Effective mass along ∇x from the ground state's density, in a square lattice with plane group p4mm

In the infinite continuum, H = −∇² + (∇²√ρ)/√ρ has ground state √ρ, where

ρ = 1 − 0.2 C₁ − 0.15 C₂
C₁ = cos 2x + cos 2y
C₂ = cos 2x cos y + cos x cos 2y

For small k along ∇x the lowest band is φ|k|². Bound φ = m/m*, which is also a mean-field condensate's superfluid fraction at this density.

Bounds are rounded outwards (lower ones down, upper ones up). Percentages come from the printed numbers.

For periodic u, the state √ρ exp(iκ(x + u)) has energy κ²J, where J = ⟨ρ|∇(x + u)|²⟩ is a mean over the cell. The best u is exact to order κ², so φ = min J. Subdivision and a term-by-term estimate prove 0.3 ≤ ρ ≤ 1.43, so φ ≥ 0.3. By Cauchy–Schwarz, any conserved current also gives a lower bound. A uniform one gives φ ≥ 1/⟨1/ρ⟩ ≥ 0.93, and straight streamlines (Leggett) the mean of each line's harmonic mean, φ ≥ 0.96. At fixed x, ρ averages to 1 − 0.2 cos 2x, so the best u(x) gives the harmonic mean of that, φ ≤ 0.980.

Any u has a residual r = ∇·ρ∇(x + u), and correcting it would lower J by exactly ⟨r (−∇·ρ∇)⁻¹ r⟩. Replacing ρ there by its extremes puts the minimum between J − R/0.3 and J − R/1.43, where R = ⟨r (−∇²)⁻¹ r⟩. These 16 waves are needed, with −∇²f = tf:

wave | t | mean square
f₁ = sin 2x | 4 | 1/2
f₂ = sin 2x cos y | 5 | 1/4
f₃ = sin x cos 2y | 5 | 1/4
f₄ = sin x | 1 | 1/2
f₅ = sin x cos y | 2 | 1/4
f₆ = sin 2x cos 2y | 8 | 1/4
f₇ = sin 3x cos y | 10 | 1/4
f₈ = sin x cos 3y | 10 | 1/4
f₉ = sin 3x cos 2y | 13 | 1/4
f₁₀ = sin 2x cos 3y | 13 | 1/4
f₁₁ = sin 4x | 16 | 1/2
f₁₂ = sin 4x cos y | 17 | 1/4
f₁₃ = sin x cos 4y | 17 | 1/4
f₁₄ = sin 3x cos 3y | 18 | 1/4
f₁₅ = sin 4x cos 2y | 20 | 1/4
f₁₆ = sin 2x cos 4y | 20 | 1/4

∇x·∇C₁ = −2 f₁ and ∇x·∇C₂ = −2 f₂ − f₃. So u = 0 has r = 0.4 f₁ + 0.3 f₂ + 0.15 f₃ and R = 0.4²×(1/2)/4 + 0.3²×(1/4)/5 + 0.15²×(1/4)/5 ≈ 0.02563, giving 0.914 ≤ φ ≤ 0.983, which gains nothing from below. Next vary u in f₁, f₂ and f₃.

−∇·(C₁∇f₁) = 4 f₆ + 4 f₁₁
−∇·(C₂∇f₁) = f₃ + 3 f₉ + 4 f₁₂
−∇·(C₁∇f₂) = (3/2) f₂ + (7/2) f₁₀ + (9/2) f₁₂
−∇·(C₂∇f₂) = (1/4) f₅ + (5/4) f₇ + (5/4) f₈ + 2 f₁₁ + (9/4) f₁₄ + (5/2) f₁₅
−∇·(C₁∇f₃) = −(3/2) f₃ + (1/2) f₄ + (7/2) f₉ + (9/2) f₁₃
−∇·(C₂∇f₃) = (1/2) f₁ − (1/4) f₅ + (5/4) f₇ − (5/4) f₈ + (9/4) f₁₄ + (5/2) f₁₆

With coefficients c₁, c₂ and c₃, J = 1 − 0.4 c₁ − 0.15 c₂ − 0.075 c₃ + 2 c₁² − 0.075 c₁c₃ + 1.175 c₂² + 1.325 c₃². Near its minimum, u = 0.1 f₁ + 0.06 f₂ + 0.03 f₃ has J ≈ 0.97395 and
r = 0.00225 f₁ + 0.018 f₂ + 0.006 f₃ + 0.003 f₄ + 0.001125 f₅ + 0.08 f₆ + 0.016875 f₇ + 0.005625 f₈ + 0.066 f₉ + 0.042 f₁₀ + 0.098 f₁₁ + 0.114 f₁₂ + 0.027 f₁₃ + 0.030375 f₁₄ + 0.0225 f₁₅ + 0.01125 f₁₆.
Then R ≈ 0.000872 (its largest parts being 34% from f₁₁, 23% from f₆ and 22% from f₁₂), so 0.9710 ≤ φ ≤ 0.9734. The best u has the symmetry of ∇x·∇ρ, and all such waves up to a cutoff give:

symmetrized waves in u | J ≤ | φ ≥ | φ ≤ | width/(1 − φ) | time
5 with t ≤ 5 | 0.9740 | 0.9709 | 0.9733 | 8.8% | 0.8 ms
11 with t ≤ 13 | 0.9736 | 0.9714 | 0.9732 | 6.6% | 0.7 ms
25 with t ≤ 32 | 0.972835 | 0.972732 | 0.972814 | 0.30% | 0.8 ms
56 with t ≤ 72 | 0.9727934 | 0.9727914 | 0.9727930 | 0.0059% | 6 ms
124 with t ≤ 157 | 0.97279251 | 0.97279249 | 0.97279251 | 7.4×10⁻⁵% | 2 ms

So 1.02796844 ≤ m*/m ≤ 1.02796847. Second order in ρ − 1 gives 1 − 0.02563, which is provably too high, by about 5.8% of 1 − φ.

Changing the modulation gives:

ρ | second order | certified φ
1 − 0.1 C₁ − 0.075 C₂ | 0.9936 | [0.9934, 0.9935]
1 + 0.1 C₁ + 0.075 C₂ | 0.9936 | [0.9935, 0.9936]
1 − 0.15 C₂ | 0.9944 | [0.9943, 0.9944]
1 − 0.2 C₁ | 0.9800 | [0.9795, 0.9796]